Infinite repulsion and resonating singlets on a graph of seven sites and eleven bonds

N electrons, at most one to a site, have the one-particle Hamiltonian T for each spin. Enclose the lowest eigenvalue E₀ for
  (a) T = (−c₁†c₂ − c₁†c₃ − 2c₂†c₃ − c₂†c₄ − c₂†c₅ − c₃†c₄ − c₃†c₅ − c₄†c₅ − c₅†c₆ − c₅†c₇ − c₆†c₇ + h.c.) + c₁†c₁ − c₂†c₂ − c₃†c₃ + c₄†c₄ − 2c₅†c₅; N = 6
  (b) T = (−c₁†c₂ − c₁†c₃ − 3c₂†c₃ + 2c₂†c₄ − 4c₂†c₅ + c₃†c₄ − 2c₃†c₅ + 2c₄†c₅ − c₅†c₆ − c₅†c₇ − c₆†c₇ + h.c.) − 8c₂†c₂ − c₃†c₃ + c₄†c₄ − 8c₅†c₅ − c₆†c₆ − c₇†c₇; N = 6
  (c) T = (−c₁†c₂ − c₁†c₃ − 2c₂†c₃ − c₂†c₄ − c₂†c₅ − c₃†c₄ − c₃†c₅ − c₄†c₅ − c₅†c₆ − c₅†c₇ − c₆†c₇ + h.c.) − 2c₂†c₂ − 2c₃†c₃ − 2c₅†c₅; N = 6
  (d) T = (−c₁†c₂ − c₁†c₃ − 2c₂†c₃ − c₂†c₄ − c₂†c₅ − c₃†c₄ − c₃†c₅ − c₄†c₅ − c₅†c₆ − c₅†c₇ − c₆†c₇ + h.c.) − 2c₂†c₂ − 2c₃†c₃ + c₄†c₄ − 2c₅†c₅ + c₇†c₇; N = 6

Bounds are rounded outwards (lower ones down, upper ones up). Percentages come from the rounded numbers as printed.

(a) Let P remove double occupancy, so that the Hamiltonian is H = PTP, summed over spins. For b = Σ vᵢcᵢ, the positive operator bPb†, summed over spins, acts as 2Σ vᵢ²(1 − nᵢ) minus the cross terms of b†b (Brandt and Giesekus). With b = c₁ + c₂ + c₃, c₂ + c₃ + c₄ + c₅, c₅ + c₆ + c₇, the vᵢ² add to (1, 2, 2, 1, 2, 1, 1), and
  H = Σ bPb† − 20 + 3n₁ + 3n₂ + 3n₃ + 3n₄ + 2n₅ + 2n₆ + 2n₇.
Filling the six sites with the smallest coefficients gives E₀ ≥ −20 + 15 = −5.

Apply every b† of both spins to the vacuum, and then P. Each Pb† annihilates the result, since Pb†P = Pb† and b†² = 0. Up to a common factor, each b†↑b†↓ places one singlet (i,j) = (c†ᵢ↑c†ⱼ↓ + c†ⱼ↑c†ᵢ↓)/√2 with amplitude vᵢvⱼ. Two coverings of the same sites form loops together, and overlap by (−½)^(N/2 − loops). Each row collects the coverings with the same empty sites:
empty sites | state | squared norm
1 | (2,3)(4,5)(6,7) | 1
2 | (1,3)(4,5)(6,7) | 1
3 | (1,2)(4,5)(6,7) | 1
4 | (1,2)(3,5)(6,7) + (1,3)(2,5)(6,7) | 1 + 1 − 1 = 1
5 | (1,2)(3,4)(6,7) + (1,3)(2,4)(6,7) | 1 + 1 − 1 = 1
6 | (1,2)(3,4)(5,7) + (1,3)(2,4)(5,7) | 1 + 1 − 1 = 1
7 | (1,2)(3,4)(5,6) + (1,3)(2,4)(5,6) | 1 + 1 − 1 = 1
The squares vanish on this state. Its energy is the rest of H with every nᵢ = 1, less the empty sites' coefficients averaged by these norms: ⟨H⟩ = −2 − (4·3 + 3·2)/7 = −32/7 ≤ −4.5714.

Hence −5 ≤ E₀ ≤ −4.5714, a gap of 27% of the trial energy's depth below the best single configuration (at −3). Numerically (uncertified) E₀ ≈ −4.8294, so the upper bound has 60% of the slack.

(b) With b = c₁ + c₂ + c₃, 2c₂ + c₃ − c₄ + 2c₅, c₅ + c₆ + c₇, the vᵢ² add to (1, 5, 2, 1, 5, 1, 1), and
  H = Σ bPb† − 32 + 2n₁ + 2n₂ + 3n₃ + 3n₄ + 2n₅ + n₆ + n₇.
Filling the six sites with the smallest coefficients gives E₀ ≥ −32 + 11 = −21.

The projected product has the parts
empty sites | state | squared norm
1 | −2(2,3)(4,5)(6,7) | 4
2 | −2(1,3)(4,5)(6,7) | 4
3 | −2(1,2)(4,5)(6,7) | 4
4 | 2(1,2)(3,5)(6,7) + 4(1,3)(2,5)(6,7) | 4 + 16 − 8 = 12
5 | −(1,2)(3,4)(6,7) − 2(1,3)(2,4)(6,7) | 1 + 4 − 2 = 3
6 | −(1,2)(3,4)(5,7) − 2(1,3)(2,4)(5,7) | 1 + 4 − 2 = 3
7 | −(1,2)(3,4)(5,6) − 2(1,3)(2,4)(5,6) | 1 + 4 − 2 = 3
So ⟨H⟩ = −18 − (11·2 + 16·3 + 6)/33 = −670/33 ≤ −20.3030.

Hence −21 ≤ E₀ ≤ −20.3030, a gap of 53% of the trial energy's depth below the best single configuration (at −19). Numerically E₀ ≈ −20.6180, so the lower bound has 55% of the slack.

(c) With b = c₁ + c₂ + c₃, c₂ + c₃ + c₄ + c₅, c₅ + c₆ + c₇, the vᵢ² add to (1, 2, 2, 1, 2, 1, 1), and
  H = Σ bPb† − 20 + 2n₁ + 2n₂ + 2n₃ + 2n₄ + 2n₅ + 2n₆ + 2n₇.
Filling the six sites with the smallest coefficients gives E₀ ≥ −20 + 12 = −8.

The projected product has the parts
empty sites | state | squared norm
1 | (2,3)(4,5)(6,7) | 1
2 | (1,3)(4,5)(6,7) | 1
3 | (1,2)(4,5)(6,7) | 1
4 | (1,2)(3,5)(6,7) + (1,3)(2,5)(6,7) | 1 + 1 − 1 = 1
5 | (1,2)(3,4)(6,7) + (1,3)(2,4)(6,7) | 1 + 1 − 1 = 1
6 | (1,2)(3,4)(5,7) + (1,3)(2,4)(5,7) | 1 + 1 − 1 = 1
7 | (1,2)(3,4)(5,6) + (1,3)(2,4)(5,6) | 1 + 1 − 1 = 1
This state is not zero, the squares vanish on it, and it leaves only the costliest sites empty. The bounds meet, so E₀ = −8.

(d) With b = c₁ + c₂ + c₃, c₂ + c₃ + c₄ + c₅, c₅ + c₆ + c₇, the vᵢ² add to (1, 2, 2, 1, 2, 1, 1), and
  H = Σ bPb† − 20 + 2n₁ + 2n₂ + 2n₃ + 3n₄ + 2n₅ + 2n₆ + 3n₇.
Filling the six sites with the smallest coefficients gives E₀ ≥ −20 + 13 = −7.

The projected product has the parts
empty sites | state | squared norm
1 | (2,3)(4,5)(6,7) | 1
2 | (1,3)(4,5)(6,7) | 1
3 | (1,2)(4,5)(6,7) | 1
4 | (1,2)(3,5)(6,7) + (1,3)(2,5)(6,7) | 1 + 1 − 1 = 1
5 | (1,2)(3,4)(6,7) + (1,3)(2,4)(6,7) | 1 + 1 − 1 = 1
6 | (1,2)(3,4)(5,7) + (1,3)(2,4)(5,7) | 1 + 1 − 1 = 1
7 | (1,2)(3,4)(5,6) + (1,3)(2,4)(5,6) | 1 + 1 − 1 = 1
So ⟨H⟩ = −4 − (5·2 + 2·3)/7 = −44/7 ≤ −6.2857.

Hence −7 ≤ E₀ ≤ −6.2857, a gap of 56% of the trial energy's depth below the best single configuration (at −5). Numerically E₀ ≈ −6.4072, so the lower bound has 83% of the slack.